The hyperfine ground state of a donor with 25 nuclei

A spin 1/2, S₁, has H = Σ A S₁·I (model values, MHz) with 1 × ²⁰⁹Bi (I = 9/2, A = 30), 6 × ²⁹Si (I = 1/2, A = 24), 6 × ²⁹Si (I = 1/2, A = 12) and 12 × ²⁹Si (I = 1/2, A = 2). Bound the lowest energy E₀.

Bounds are rounded outwards (lower ones down, upper ones up), term by term in the sums for δ. Errors come from the printed bounds.

E₀ is at least the sum of the minima of H's parts, and for spins a ≤ b a dot product lies between −a(b+1) and ab. Nucleus by nucleus, E₀ ≥ −30×(1/2)×(9/2 + 1) − 6×24×(1/2)×(1/2 + 1) − 6×12×(1/2)×(1/2 + 1) − 12×2×(1/2)×(1/2 + 1) = −262.5.

Call the groups' total spins S₂ to S₅. A star of bonds has no sign problem, so by Perron–Frobenius the ground state has each at its largest size, K = 9/2 for S₂, 6×1/2 = 3 for S₃, 6×1/2 = 3 for S₄ and 12×1/2 = 6 for S₅. Lieb–Mattis gives its total spin, S = |9/2 + 3 + 3 + 6 − 1/2| = 16. The collinear state gives E₀ ≤ −(1/2)×(30×9/2 + 24×3 + 12×3 + 2×6) = −127.5, and group by group E₀ ≥ −30×(1/2)×(9/2 + 1) − 24×(1/2)×(3 + 1) − 12×(1/2)×(3 + 1) − 2×(1/2)×(6 + 1) = −161.5.

Slice the couplings into nested layers, each with one coupling to a sum of spins S(…):
  6 S₁·S₂ ≥ −6×(1/2)×(9/2 + 1) = −16.5
  12 S₁·S(2,3) ≥ −12×(1/2)×(15/2 + 1) = −51
  10 S₁·S(2,3,4) ≥ −10×(1/2)×(21/2 + 1) = −57.5
  2 S₁·S(2,3,4,5) ≥ −2×(1/2)×(33/2 + 1) = −17.5
So E₀ ≥ −142.5.

For spin 1/2 and A > 0 the ground state has every group up and the central spin down, mixed with single flip-flops. Its energy is −ΣAK/2 − δ, where the secular equation reads δ = Σ A²K/(2ΣAK + 2δ − A). Here 2ΣAK = 510 and A²K = 30²×9/2 = 4050, 24²×3 = 1728, 12²×3 = 432, 2²×6 = 24. The right side falls with δ, so upper and lower bounds alternate, starting from half the largest A:
  δ ≤ 15 gives δ ≥ 4050/510 + 1728/516 + 432/528 + 24/538 ≥ 7.94 + 3.34 + 0.81 + 0.04 = 12.13
  δ ≥ 12.13 gives δ ≤ 4050/504.26 + 1728/510.26 + 432/522.26 + 24/532.26 ≤ 8.04 + 3.39 + 0.83 + 0.05 = 12.31
  δ ≤ 12.31 gives δ ≥ 4050/504.62 + 1728/510.62 + 432/522.62 + 24/532.62 ≥ 8.025 + 3.384 + 0.826 + 0.045 = 12.28
  δ ≥ 12.28 gives δ ≤ 4050/504.56 + 1728/510.56 + 432/522.56 + 24/532.56 ≤ 8.027 + 3.385 + 0.827 + 0.046 = 12.285
So E₀ ≥ −(510/4 + 12.285) = −139.785, and E₀ ≤ −139.78.

From above, couple spins of sizes a and b to c (a ⊗ b → c), step by step. In a coupled state Sᵢ acts as gᵢS(X) (projection theorem), with g = 1 at first. Joining X to Y adds the energy G times the product S(X)·S(Y), where G = Σ A gᵢgⱼ over the bonds between them:
  Align S(2,3,4) to 21/2: g = 2/7 for spin 3 and 3/7 for spin 9/2.
  S₁ with S(2,3,4), 1/2 ⊗ 21/2 → 10: product (110 − 0.75 − 120.75)/2 = −5.75, G = 30×(3/7) + 24×(2/7) + 12×(2/7) = 162/7, energy −1863/14; g scales by (0.75 − 5.75)/110 = −1/22 and 23/22.
  S(1,2,3,4) with S₅, 10 ⊗ 6 → 16: product (272 − 110 − 42)/2 = 60, G = 2×(−1/22) = −1/11, energy −60/11.
So E₀ ≤ −1863/14 − 60/11 < −138.52, with S = 16.

Diagonalizing 5 states certifies −139.7830 ≤ E₀ ≤ −139.7829 MHz. Measured from the upper end, and relative to the 12.2829 that it gains below the collinear state, the errors are 999% for nuclei, 177% for groups, 22% for layers, 0.017% for δ's lower bound on E₀ and 10% for the coupled state. At total Sᶻ = 16, ⟨Sᶻ⟩ ≈ −0.454 for S₁, 4.470 for S₂, 2.987 for S₃, 2.997 for S₄ and 6.000 for S₅.